Three spinless fermions on a ring with a well

Three spinless fermions (ħ = m = 1) move in the continuum on a ring of circumference 4, with −2 ≤ x ≤ 2, in the potential v(x) = −2χ[−0.5, 0.5], where χ is 1 on its interval and 0 elsewhere. They have the Rydberg-dressed repulsion w(r) = 2/[1 + (r/2)⁶] along the chord r = (4/π)|sin(πΔx/4)|. E is the lowest level without flux. What does a flux Φ of half a quantum do?

Bounds, including those on w and one-particle levels, are rounded outwards (lower ones down, upper ones up). Tabulated gaps come from the printed numbers.

The lowest one-particle levels are:
Φ | orbital | free wavenumber | energy to first order in v | certified at least
0 | 1 | 0 | 0 − 0.500 | −0.928
0 | 2, 3 | ±(1/2)π | 1.234 − 0.500 ± 0.318 | 0.710, 1.005
0 | 4, 5 | ±π | 4.935 − 0.500 ± 0 | 4.402, 4.529
½ | 1, 2 | ±(1/4)π | 0.308 − 0.500 ± 0.450 | −0.886, 0.241
½ | 3, 4 | ±(3/4)π | 2.776 − 0.500 ± 0.150 | 2.301, 2.371
Dropping w gives E ≥ −0.928 + 0.710 + 1.005 = 0.787, and w ≥ w(4/π) ≥ 1.875 for each of three pairs raises that to 6.412.

A preliminary trial state gives E ≤ 6.63. Bazley's inequality w ≥ P[P(w + c)⁻¹P]⁻¹P − c holds for any projection P and shift c > 0. If P keeps the orbital products with energy under the cutoff 6.63 + 3c, all others stay at or above 6.63, and a finite matrix gives the bound. Projected singly, the pairs in the orbitals (1,2,3), even or odd under exchange, would trade means for harmonic means:
pair | number | ⟨w⟩ | 1/⟨1/(w + 1)⟩ − 1
(1,2) odd | 1 | 1.938 − 0.010 ≈ 1.928 | 1.927
(1,3) odd | 1 | 1.967 − 0.017 ≈ 1.950 | 1.949
(2,3) odd | 1 | 1.961 − 0.003 ≈ 1.958 | 1.957
First order is about 0.787 + 1.928 + 1.950 + 1.958 ≈ 6.623. The cutoff 9.63 keeps eight states and gives 6.621. The best trial state's main configurations in the first eight orbitals have these uncertified weights.
orbitals | energy | in that matrix's lowest state | in the best trial state
(1,2,3) | −0.928 + 0.710 + 1.005 = 0.787 | 1.0000 | 1.0000
all others | – | under 0.0005 | under 0.0005

Rayleigh–Ritz gives upper bounds, and gaps are relative to w's effect, 5.84.
c | cutoff | states | lower | upper | gap | time
1 | 9.63 | 8 | 6.62199 | 6.62228 | 0.0050% | 50 ms
3 | 15.63 | 20 | 6.62208 | 6.62227 | 0.0033% | 50 ms
7 | 27.63 | 53 | 6.62214 | 6.62225 | 0.0019% | 60 ms
15 | 51.63 | 155 | 6.62214 | 6.62225 | 0.0019% | 90 ms
30 | 96.63 | 408 | 6.62214 | 6.62225 | 0.0019% | 0.20 s
So 6.62214 ≤ E ≤ 6.62225. Even without w, the enclosures of the orbital energies would leave a gap of 0.00010. The trial state has ⟨Σw⟩ ≈ 5.83 and largest natural occupations 1.000, 1.000, 1.000, under 0.001.

The same method encloses the other state.
state | bound without w | main orbitals and weight | lower | upper | minus E
lowest level at Φ = ½ | 1.656 | (1,2,3), over 99% | 7.490462 | 7.490536 | [0.868212, 0.868396]
The flux raises the ground state by between 0.868212 and 0.868396.

Other repulsions give:
w | ground state at Φ = 0 | at Φ = ½ | shift
0.2/[1 + (r/2)⁶] | [1.37137, 1.37148] | [2.24035, 2.24044] | [0.86887, 0.86907]
0.5/[1 + (r/2)⁶] | [2.24652, 2.24663] | [3.11539, 3.11547] | [0.86876, 0.86895]
1/[1 + (r/2)⁶] | [3.70508, 3.70519] | [4.57376, 4.57385] | [0.86857, 0.86877]
3/[1 + (r/2)⁶] | [9.53912, 9.53923] | [10.40707, 10.40716] | [0.86784, 0.86804]